Glauber dynamics of the Ising model with mixed couplings on the checkerboard lattice

Every site of the checkerboard lattice (each site has 4 axial bonds and 2 diagonal bonds) has a spin + or −. A configuration's weight has a factor 3/5 per axial bond with equal spins and 6/5 per diagonal bond with equal spins. At rate 1 each site is redrawn given the rest. Bound the generator's least nonzero decay rate Δ, for all large periodic systems whose sides are multiples of 6 cells.

All bounds and ranges are rounded outwards (lower limits down, upper ones up).

Dobrushin's bound. A one-site difference between two coupled copies heals at rate 1. It spreads to a neighbour no faster than its influence, the total variation by which it changes that neighbour's law. So Δ ≥ 1 − Σ influence. Throughout, outside neighbours are treated as independent, even if shared or adjacent, which only adds cases. A site's law, as one neighbour (the partner) changes, with one row for each value of its odds:
other neighbours | odds +:− without the partner | P(+) if the partner is +, − | influence (decimals rounded up)
axial bond (largest only):
axial +++, diagonal ++ | 972:3125 | 2916/18541, 324/949 | 0.1842
axial ++−, diagonal ++ | 108:125 | 324/949, 36/61 | 0.2488
axial ++−, diagonal +− | 3:5 | 9/34, 1/2 | 4/17
axial ++−, diagonal −− | 5:12 | 1/5, 25/61 | 64/305
axial +−−, diagonal ++ | 12:5 | 36/61, 4/5 | 64/305
axial +−−, diagonal +− | 5:3 | 1/2, 25/34 | 4/17
axial +−−, diagonal −− | 125:108 | 25/61, 625/949 | 0.2488
axial −−−, diagonal −− | 3125:972 | 625/949, 15625/18541 | 0.1842
diagonal bond (largest only):
axial ++++, diagonal + | 486:3125 | 2916/18541, 81/706 | 0.0426
axial +++−, diagonal + | 54:125 | 324/949, 9/34 | 0.0768
axial +++−, diagonal − | 3:10 | 9/34, 1/5 | 11/170
axial ++−−, diagonal + | 6:5 | 36/61, 1/2 | 11/122
axial ++−−, diagonal − | 5:6 | 1/2, 25/61 | 11/122
axial +−−−, diagonal + | 10:3 | 4/5, 25/34 | 11/170
axial +−−−, diagonal − | 125:54 | 25/34, 625/949 | 0.0768
axial −−−−, diagonal − | 3125:486 | 625/706, 15625/18541 | 0.0426
With the largest influences rounded up, 1 − (4·0.2488 + 2·11/122) is about −0.18, so it fails.

Pairs. Minus the generator is a sum H of projectors hₓ = 1 − (conditional average over site x), which commute unless adjacent, so H² ≥ H + Σ{h,h′} over bonds. Also {h,h′} ≥ −c(h + h′), with c the two sites' maximal correlation given the rest. The largest distinct values:
bond | their odds without each other | joint weights | c²
axial | 108:125, 108:125 | [[11664,22500], [22500,15625]] | 0.0619
diagonal | 6:5, 6:5 | [[36,25], [25,25]] | 275²/(61·50·61·50) = 121/14884
So the largest c on each bond equals the largest influence, and this gains nothing on Dobrushin.

Clusters. A semidefinite program shares the products in H² among the bonds and the connected sets of k sites, so that each set's Σb{h,h′} + Σah is ≥ 0 for every boundary. Then Δ ≥ 1 − Σa, summed over the sets that contain a site.
k | shapes | boundary cases | Δ ≥ (each a constant) | Δ ≥ (each a depends on the neighbours) | unknowns in the latter | seconds
2 | 2 | 133 | fails (≈ −0.18) | fails (≈ −0.062) | 44 | 0.06
3 | 4 | 2394 | fails (≈ −0.12) | fails (≈ −0.021) | 274 | 4

Upper bound. Δ ≤ ⟨H²⟩/⟨H⟩ for any test function. Take Σεₓuₓ, with u = 1, −1 on +, − and ε changing sign across axial bonds only. With dₓ = hₓuₓ, the ratio is 1 + 2Σ_bonds Re(ε*ε′)⟨dd′⟩/Σ_sites |ε|²⟨d²⟩. Each average lies between its extremes over all boundary conditions of a surrounding patch:
patch | ⟨d²⟩ | ⟨dd′⟩ axial | ⟨dd′⟩ diagonal | Δ ≤
10 sites (0.02 s) | 0.515 to 0.783 | 0.084 to 0.166 | −0.0617 to −0.0264 | 0.504
14 sites (0.04 s) | 0.54 to 0.765 | 0.094 to 0.157 | −0.0529 to −0.0311 | 0.428
20 sites (0.6 s) | 0.58 to 0.741 | 0.104 to 0.149 | −0.0512 to −0.0342 | 0.347
Per cell, the last is 1 + (−8·0.104 − 4·0.0342)/(2·0.741). So Δ ≤ 0.347, and none of these lower bounds is positive.